A particle in a wavy disc with the harmonics 2 and 4

A hard wall follows (ρ cos t, ρ sin t), with ρ = 1 + 0.1 cos 2t + 0.1 cos 4t. Bound the lowest eigenvalue λ of the continuum −∇² inside.

Bounds, including those on the sums u and v, are rounded outwards (lower ones down, upper ones up). Percentages come from the printed bounds.

The area is 1.01π, so Faber–Krahn gives λ ≥ 5.725. In polar coordinates, these two sums solve −∇²ψ = k²ψ exactly, for k = 2.43 and 2.51:

u = J₀(2.43r) + 0.21 J₂(2.43r) cos 2θ + 1.9 J₄(2.43r) cos 4θ − 9.9 J₆(2.43r) cos 6θ
v = J₀(2.51r) + 0.25 J₂(2.51r) cos 2θ + 1.6 J₄(2.51r) cos 4θ − 7.9 J₆(2.51r) cos 6θ

Along the part of the wall that symmetry doesn't repeat, with each term rounded to four decimals and left out if that gives zero:

t | r | u on the wall | v on the wall
0° | 1.200 | −0.2303 + 0.1016 + 0.2300 − 0.0969 = 0.0044 | −0.2641 + 0.1216 + 0.2138 − 0.0919 = −0.0206
7.5° | 1.183 | −0.2149 + 0.0978 + 0.1907 − 0.0635 = 0.0101 | −0.2496 + 0.1172 + 0.1774 − 0.0603 = −0.0153
15° | 1.137 | −0.1692 + 0.0864 + 0.0970 = 0.0142 | −0.2062 + 0.1041 + 0.0905 = −0.0116
22.5° | 1.071 | −0.0977 + 0.0682 + 0.0369 = 0.0074 | −0.1369 + 0.0828 + 0.0351 = −0.0190
30° | 1.000 | −0.0130 + 0.0458 − 0.0637 + 0.0357 = 0.0048 | −0.0533 + 0.0559 − 0.0598 + 0.0341 = −0.0231
37.5° | 0.939 | 0.0650 + 0.0223 − 0.0891 + 0.0178 = 0.0160 | 0.0248 + 0.0274 − 0.0839 + 0.0170 = −0.0147
45° | 0.900 | 0.1176 − 0.0887 = 0.0289 | 0.0778 − 0.0836 = −0.0058
52.5° | 0.888 | 0.1346 − 0.0210 − 0.0731 − 0.0129 = 0.0276 | 0.0950 − 0.0259 − 0.0690 − 0.0124 = −0.0123
60° | 0.900 | 0.1176 − 0.0412 − 0.0443 − 0.0198 = 0.0123 | 0.0778 − 0.0508 − 0.0418 − 0.0189 = −0.0337
67.5° | 0.929 | 0.0783 − 0.0603 − 0.0168 = 0.0012 | 0.0381 − 0.0742 − 0.0160 = −0.0521
75° | 0.963 | 0.0335 − 0.0766 + 0.0561 = 0.0130 | −0.0069 − 0.0939 + 0.0528 = −0.0480
82.5° | 0.990 | −0.0005 − 0.0876 + 0.1067 + 0.0239 = 0.0425 | −0.0409 − 0.1072 + 0.1002 + 0.0228 = −0.0251
90° | 1.000 | −0.0130 − 0.0915 + 0.1274 + 0.0357 = 0.0586 | −0.0533 − 0.1119 + 0.1196 + 0.0341 = −0.0115

A fine grid with a bound on the second derivative proves u ≥ 0.0011 and v ≤ −0.0054 on the whole wall. As v(0) = 1, a nodal domain of v lies inside, so λ ≤ 2.51² = 6.3001. If u were negative somewhere inside, that nodal domain would have the level 2.43², and so by Faber–Krahn an area of at least 0.9793π. For r ≤ 0.2, |Jₘ(x)| ≤ (x/2)ᵐ/m! gives u ≥ J₀(0.486) − 0.007 > 0. The remaining area 0.97π is too small. So u is positive, and by Barta λ ≥ 2.43² = 5.9049. Linear programs for the coefficients, which must leave a margin for the gaps in the grid, give:

highest order | lower | upper | gap/upper | time
0 | 4.01 | 7.35 | 45% | 0.2 s
2 | 4.89 | 7.15 | 32% | 0.3 s
4 | 5.75 | 6.45 | 11% | 0.4 s
8 | 5.94 | 6.21 | 4.3% | 0.5 s
14 | 6.049 | 6.097 | 0.79% | 0.8 s
22 | 6.067 | 6.079 | 0.20% | 1.2 s
34 | 6.0694 | 6.0767 | 0.12% | 1.6 s

The best lower bound, 6.0694, beats Faber–Krahn by 6.0%.